Densest packings on the cation lattice of the Th₃P₄ structure type that avoid given separations

The infinite cation lattice of the Th₃P₄ structure type has sites (1,0,−2), (−2,1,0), (2,3,0), (0,−2,1), (3,0,2), (0,2,3), repeated with periods (4,4,4), (4,−4,4) and (−4,4,4), with metric R² = x² + y² + z². Each site has an occupation n = 0 or 1. Pairs fall into symmetry classes, and no two particles may form a pair of an excluded class.

class | R² | example | pairs per site
1 | 14 | (−2,1,0) to (0,−2,1) | 4
2 | 20 | (−2,1,0) to (2,3,0) | 2
3 | 30 | (−2,1,0) to (3,0,2) | 4
4 | 46 | (6,1,0) to (0,−2,1) | 4
5 | 48 | (1,0,−2) to (−3,4,2) | 4
7 | 62 | (6,1,0) to (0,6,1) | 4

Bound the greatest density θ of this hard-core gas, over all configurations, when the excluded classes are {3, 4, 5}, {1, 3, 4, 5} or {1, 2, 3, 4, 5, 7}.

An inequality that holds in every state of a small cluster can be averaged over all the cluster's symmetry images. That makes it a linear constraint on θ = ⟨n⟩ and on each class's P = ⟨nᵢnⱼ⟩ in any configuration, periodic or not. Below, a, b, c, … are the values on a cluster's sites, in order, and brackets give the classes of their pairs.

Excluding {3, 4, 5}.
On the pair a (−2,1,0), b (3,0,2) [excluded], ⟨(1−a)(1−b)⟩ = 1 − 2θ ≥ 0. Hence θ ≤ 1/2.
On the triangle a (−2,1,0), b (0,6,1), c (3,0,2) [all pairs excluded], only one particle fits, so 1 − 3θ ≥ 0. Hence θ ≤ 1/3.
On a cluster of 24 sites, optimized weights (not listed), checked on all 2,144 allowed states, give 8 − 41θ ≥ 0. Hence θ ≤ 8/41.
With particles only where x ≡ 1, 7 mod 8 (12-site cell, space group P222₁), θ = 1/6, which is 7/246 short.

Excluding {1, 3, 4, 5}.
On the tetrahedron a (4,−2,−1), b (0,−2,1), c (5,4,2), d (0,2,3) [ac, ad, cd excluded; ab, bd in a further class 2, with R² = 20; bc in a further class 7, with R² = 62], the integer N = a−b+c+d has ⟨N⟩ = 2θ and ⟨N²⟩ = 4θ − 4P₂ − 2P₇, so N(N−1) ≥ 0 gives θ − 2P₂ − P₇ ≥ 0. On a (1,0,−2), b (−4,−2,−1), c (−2,1,0), d (2,3,0), e (−3,4,2), f (0,2,3), g (−2,−1,4) [ab, ac, ad, ae, af, ag, bc, be, bf, bg, ce, cf, de, df, dg, ef, eg, fg excluded; cd, cg in 2; bd in 7], N = a+b+c+d+e+f+g has ⟨N⟩ = 7θ and ⟨N²⟩ = 7θ + 4P₂ + 2P₇, so (N−1)(N−2) ≥ 0 gives 1 − 7θ + 2P₂ + P₇ ≥ 0. Adding these two cancels P₂ and P₇ and leaves 1 − 6θ ≥ 0. Hence θ ≤ 1/6.
With the same packing, θ = 1/6 is attained.

Excluding {1, 2, 3, 4, 5, 7}.
On a (1,0,−2), b (−1,4,−2), c (4,−2,−1), d (−2,1,0), e (2,3,0), f (0,−2,1), g (3,0,2), k (0,2,3), l (−2,−1,4) [all pairs excluded], only one particle fits, so 1 − 9θ ≥ 0. Hence θ ≤ 1/9.
With particles only where z ≡ 1 mod 6 (18-site cell, space group I-42d), θ = 1/9 is attained.

excluded classes | sites in the largest cluster that the bound uses | upper bound | packing's density | gap relative to that density
{3, 4, 5} | 24 | 8/41 | 1/6 | 17%
{1, 3, 4, 5} | 7 | 1/6 | 1/6 | 0
{1, 2, 3, 4, 5, 7} | 9 | 1/9 | 1/9 | 0